Order of two Bloch levels at X in an orthorhombic lattice with space group P222₁

A particle in the infinite continuum has H = −∇² + V, with

V = 0.1 C₁ + 0.2 C₂ − 0.2 C₃ + 0.1 C₄
C₁ = cos y
C₂ = cos x
C₃ = sin y sin z
C₄ = sin x cos y cos z

The coordinates are the phases bᵢ·r of the cell's reciprocal basis, so ∇² = ∂x² + 0.75∂y² + 1.25∂z², with energies in units of ħ²b₁²/2m. Reciprocal vectors G = (h, j, l) have integer entries, and |G|² = h² + 0.75j² + 1.25l².

At Bloch vector k = (1/2, 0, 0), sector A is even under (x, y, z) → (−x, −y, z + π) and (x, −y, −z). Sector B is odd under (−x, y, −z + π) and (−x, −y, z + π). Bound their lowest levels, E_A and E_B, and Δ = E_B − E_A.

Bounds are rounded outwards (lower ones down, upper ones up), and each term in a sum's upper bound is rounded up. Percentages and bounds on Δ come from the printed numbers.

Term by term V ≥ −(0.1×1 + 0.2×1 + 0.2×1 + 0.1×1) = −0.6, and subdividing the cell proves V ≥ v = −0.424.

Sector A has symmetrized waves of kinetic energy 0.25, 1, 1.5, …, of which six are needed.

function | kinetic energy t | mean square
f₁ = cos(x/2) | 0.25 | 1/2
f₂ = cos(x/2) cos y | 1 | 1/4
f₃ = cos(3x/2) | 2.25 | 1/2
f₄ = cos(x/2) sin y sin z | 2.25 | 1/8
f₅ = sin(x/2) cos y cos z | 2.25 | 1/8
f₆ = sin(3x/2) cos y cos z | 4.25 | 1/8

C₁f₁ = f₂
C₂f₁ = (1/2) f₁ + (1/2) f₃
C₃f₁ = f₄
C₄f₁ = (1/2) f₅ + (1/2) f₆
Vf₁ = 0.1 f₁ + 0.1 f₂ + 0.1 f₃ − 0.2 f₄ + 0.05 f₅ + 0.05 f₆

So f₁ has energy θ = 0.25 + 0.1 = 0.35, and squared couplings (after normalization) w₂ = 0.1²/2 = 0.005, w₃ = 0.1² = 0.01, w₄ = 0.2²/4 = 0.01, w₅ = 0.05²/4 = 0.000625 and w₆ = 0.05²/4 = 0.000625. Orthogonal to f₁, H ≥ t + v ≥ 1 − 0.424 = 0.576. By the Schur complement, any E below 0.576 with Σ w/(t + v − E) ≤ θ − E is a lower bound. At E = 0.316 the sum is 0.005/0.26 + 0.020625/1.51 + 0.000625/3.51 ≤ 0.0193 + 0.0137 + 0.0002 = 0.0332, and θ − E = 0.034, so E_A ≥ 0.316. Temple's inequality, with variance Σw = 0.02625 and the second level at least 0.576, gives 0.35 − 0.02625/0.226 ≥ 0.233. V averages 0.1 in f₂, so f₁ + u f₂ has energy (0.35 + 0.1 u + 0.55 u²)/(1 + 0.5 u²), and u = −0.13 gives E_A ≤ 0.344.

Sector B starts at t = 0.25, 1, 1.5, …, of which six are needed.

function | t | mean square
g₁ = sin(x/2) | 0.25 | 1/2
g₂ = sin(x/2) cos y | 1 | 1/4
g₃ = sin(3x/2) | 2.25 | 1/2
g₄ = cos(x/2) cos y cos z | 2.25 | 1/8
g₅ = sin(x/2) sin y sin z | 2.25 | 1/8
g₆ = cos(3x/2) cos y cos z | 4.25 | 1/8

C₁g₁ = g₂
C₂g₁ = −(1/2) g₁ + (1/2) g₃
C₃g₁ = g₅
C₄g₁ = (1/2) g₄ − (1/2) g₆
Vg₁ = −0.1 g₁ + 0.1 g₂ + 0.1 g₃ + 0.05 g₄ − 0.2 g₅ − 0.05 g₆

Here θ = 0.25 − 0.1 = 0.15, and w₂ = 0.1²/2 = 0.005, w₃ = 0.1² = 0.01, w₄ = 0.05²/4 = 0.000625, w₅ = 0.2²/4 = 0.01 and w₆ = 0.05²/4 = 0.000625. E must stay below 1 − 0.424 = 0.576. At E = 0.126 the sum is 0.005/0.45 + 0.020625/1.7 + 0.000625/3.7 ≤ 0.0112 + 0.0122 + 0.0002 = 0.0236, and θ − E = 0.024, so E_B ≥ 0.126. Temple's inequality, with variance Σw = 0.02625, gives 0.15 − 0.02625/0.426 ≥ 0.088. V averages −0.1 in g₂, so g₁ + u g₂ has energy (0.15 + 0.1 u + 0.45 u²)/(1 + 0.5 u²), and u = −0.13 gives E_B ≤ 0.144.

So far −0.218 ≤ Δ ≤ −0.172, which already puts B lower. Now let P project on a sector's n functions of least kinetic energy, listed above or not. Ritz's upper bound ignores the rest. Schur's lower bound keeps the couplings to them, but lowers V to −0.424 among them. Aronszajn's lowers W = V + 0.424 ≥ 0 to WP(PWP)⁻¹PW, and also bounds the second level, which Temple's inequality needs.

sector | n | Ritz (upper) | Schur | Aronszajn | Temple | (upper − best lower)/splitting | time
A | 1 | 0.350 | 0.316 | 0.318 | 0.246 | 16% | 5 ms
A | 3 | 0.344 | 0.329 | 0.329 | 0.315 | 7.5% | 5 ms
A | 7 | 0.33286 | 0.33263 | 0.33263 | 0.33181 | 0.12% | 5 ms
A | 17 | 0.3326627 | 0.3326554 | 0.3326554 | 0.3326050 | 0.0037% | 4 ms
A | 38 | 0.33265590 | 0.33265588 | 0.33265588 | 0.33265579 | 1.0×10⁻⁵% | 7 ms
B | 1 | 0.150 | 0.126 | 0.128 | 0.091 | 11% | 5 ms
B | 3 | 0.144 | 0.131 | 0.131 | 0.115 | 6.5% | 4 ms
B | 7 | 0.13348 | 0.13323 | 0.13323 | 0.13229 | 0.13% | 4 ms
B | 17 | 0.1332650 | 0.1332588 | 0.1332588 | 0.1332148 | 0.0031% | 5 ms
B | 38 | 0.13325921 | 0.13325920 | 0.13325920 | 0.13325911 | 5.0×10⁻⁶% | 8 ms

Hence −0.19939670 ≤ Δ ≤ −0.19939667, and B is lower. Among all the levels at this k (uncertified), E_A is band 2 and E_B is band 1.

First-order perturbation theory gives Δ = −0.2. Second order gives 0.35 − 0.005/0.75 − 0.020625/2 − 0.000625/4 ≈ 0.33286 for A, which is provably too high, by about 0.10% of |Δ|. For B it gives 0.15 − 0.005/0.75 − 0.020625/2 − 0.000625/4 ≈ 0.13286, which is provably too low, by about 0.20% of |Δ|.

Against E_B ≈ 0.1332592, at n = 7 the Ritz value, 0.1334760, is 0.0002168 too high and the Schur bound, 0.1332363, is 0.0000229 too low. The omitted part of the state has mean kinetic energy 4.3 and mean potential −0.03 (uncertified), where the bound assumes −0.424. Giving every omitted function the least of their kinetic energies, 3.25, makes the Schur bound 0.1331398, which multiplies its error by 5.2. Using the floor −0.6 instead makes the Schur bound 0.1332245, which multiplies its error by 1.5.